Local-energy lower bounds in the Pᵉ sector of charges −2, −1, +4 with masses 6, 1, 2

Particles 1, 2 and 3 have charges −2, −1, +4 and masses 6, 1, 2, and move in continuous space. With ħ = 1,
H = p₁²/12 + p₂²/2 + p₃²/4 − 8/r₁ − 4/r₂ + 2/r₁₂,
where r₁ and r₂ are measured from particle 3 and p₃ = −p₁ − p₂.
The Pᵉ sector has L = 1 and even parity. It has no s orbitals, so its continuum starts at E∞ = −12, the 2p energy of the pair (1, 3), whose reduced mass is 1.5. Bound the bottom E₁ of its spectrum from below without knowing any higher level, with gaps relative to the binding energy B = E∞ − E₁.

Bounds and the final range are rounded outwards (lower ends down, upper ends up). Gaps come from the printed numbers.

Barta's inequality. Every function of the sector with L_z = 1 is A times a function of r₁, r₂, r₁₂, with wⱼ = xⱼ + iyⱼ and A = w₁z₂ − z₁w₂. Take φ = N exp(−S) with N = A, which needn't be normalizable. Writing ψ = φf gives ⟨H⟩ = ∫ |φ|² Σᵢ|∇ᵢf|²/(2mᵢ) + ⟨Hφ/φ⟩, so E₁ is at least the infimum of the local energy Hφ/φ = V + Σᵢ(ΔᵢS − |∇ᵢS|² + 2∇ᵢS·∇ᵢN/N)/(2mᵢ), as the kinetic energy annihilates N. The poles of the potential V cancel if S's slope in each distance is exactly that pair's reduced mass times its attraction, divided by 1 plus the order of N's zero where that pair meets, here 1.5 × 8/2, (2/3) × 4/2 and −(6/7) × 2/2. That gives S₀ = 6r₁ + (4/3)r₂ − (6/7)r₁₂ and, with θᵢ the angle at particle i,
Hφ/φ = −289/21 + (6/7) cos θ₁ + (8/7) cos θ₂ − 4 cos θ₃.
This is least on a straight line, since a stationary triangle would need all three cosines' coefficients to share a strict sign. With particle 1, 2 or 3 in the middle it is −367/21, −379/21 or −163/21, so E₁ ≥ −379/21. Dropping the repulsion and p₃² gives −50, which is worse. From above, 111 Hylleraas terms give E₁ ≤ −12.43345, which sets the scale B ≈ 0.4335.

Cubic corrections. Take S = S₀ + P/(ℓ² + r₁² + r₂²) with ℓ = 0.7, where the cubic P leaves those slopes unchanged wherever two particles meet. Hφ/φ is concave in P, so the best P solves a convex problem. Its terms were dropped one at a time, always the one least missed on a sample of triangles. The table admits them in the reverse order, and gives the best bound so far:
term added | E₁ ≥ | gap/B
r₁³ | −379/21 | 13
r₂² | −17.81 | 12
r₂(r₁² − r₁₂²) | −17.64 | 12
[r₁r₂(r₁ + r₂ − r₁₂) + r₁₂(r₁² + r₂²)/2] | −16.55 | 9.5
r₂³ | −15.09 | 6.1
r₁(r₂² − r₁₂²) | −14.75 | 5.3
r₁₂³ | −13.48 | 2.4
r₁² | −13.102 | 1.5
r₁₂² | −12.984 | 1.3
r₁₂(r₁² − r₂²) | −12.962 | 1.2
With all the terms, ℓ = 0.3 gives −13.108, ℓ = 2 gives −13.351 and ℓ = 6 gives −15.24.

Certificates. Clearing denominators turns Hφ/φ − E into a polynomial of degree 11, and its Bernstein coefficients are checked to be nonnegative on boxes of size and shape that cover all triangles, however large. With P's coefficients rounded, which can cost a little,
P = 0.57r₂² − 1.4r₁³ − 0.64r₂³ − 0.93r₂(r₁² − r₁₂²) + 0.62[r₁r₂(r₁ + r₂ − r₁₂) + r₁₂(r₁² + r₂²)/2] proves E₁ ≥ −15.12;
P = 0.3533r₂² − 2.393r₁³ − 1.43r₂³ − 1.035r₁₂³ − 1.323r₁(r₂² − r₁₂²) − 1.907r₂(r₁² − r₁₂²) + 2.309[r₁r₂(r₁ + r₂ − r₁₂) + r₁₂(r₁² + r₂²)/2] proves E₁ ≥ −13.49;
P = 1.258r₁² + 0.4199r₂² − 2.658r₁³ − 0.9025r₂³ − 0.5977r₁₂³ − 1.209r₁(r₂² − r₁₂²) − 1.377r₂(r₁² − r₁₂²) + 1.553[r₁r₂(r₁ + r₂ − r₁₂) + r₁₂(r₁² + r₂²)/2] proves E₁ ≥ −13.102. On a few triangles, the local energy of S₀ compares as follows with that for the last P, whose three parts use the unrounded slopes:
r₁, r₂, r₁₂ | Hφ/φ for S₀ | S's three slopes | V | terms linear in S | quadratic term | Hφ/φ
0.2, 0.4, 0.6 | −7.76 | 6.56, 1.89, −0.369 | −46.67 | 57.08 | −9.79 | 0.62
0.2, 1, 0.8 | −17.48 | 6.12, 0.792, 0.410 | −41.50 | 43.90 | −15.38 | −12.98
0.2, 1, 1.2 | −7.76 | 6.30, 1.18, 0.319 | −42.33 | 45.74 | −11.31 | −7.90
0.4, 0.2, 0.2 | −18.05 | 5.69, 1.46, −0.476 | −30.00 | 34.41 | −16.92 | −12.51
0.4, 0.6, 0.8 | −11.17 | 5.98, 1.46, 0.112 | −24.17 | 25.80 | −12.65 | −11.02
0.8, 1, 0.2 | −17.48 | 5.03, 1.07, −0.436 | −4.00 | 6.66 | −11.99 | −9.33
1, 0.4, 0.8 | −15.93 | 3.89, 1.70, 0.323 | −15.50 | 18.59 | −9.44 | −6.35
1.2, 1.6, 2 | −12.33 | 4.53, 0.968, 0.828 | −8.17 | 6.61 | −8.96 | −10.52

What holds the cubic bound down at ℓ = 0.7. The dual optimum (uncertified) is a distribution over the triangles where Hφ/φ is least. Each row merges nearby triangles and shows the heaviest:
weight | r₁, r₂, r₁₂
69% | 0.41, 1.28, 1.39
14% | infinitely large, as 1.00 : 1.00 : ≈ 0 (flat)
12% | 0.10, 1.21, 1.11 (flat)
3% | 0.383, 0.383, ≈ 0 (flat)
2% | 0.504, ≈ 0, 0.504 (flat)
< 1% | all others

Higher degrees. Take S = S₀ + P/(ℓ² + r₁² + r₂²)ⁿ, with P of degree 2n + 1 and ℓ from a coarse scan:
n | coefficients | ℓ | E₁ ≥ | gap/B | seconds
1 | 10 | 0.7 | −12.962 | 1.2 | 1
2 | 40 | 0.3 | −12.4539 | 0.047 | 10
3 | 98 | 0.5 | −12.43495 | 0.0035 | 100
So −12.43495 ≤ E₁ ≤ −12.43345. The binding energy lies between 0.43345 and 0.43495.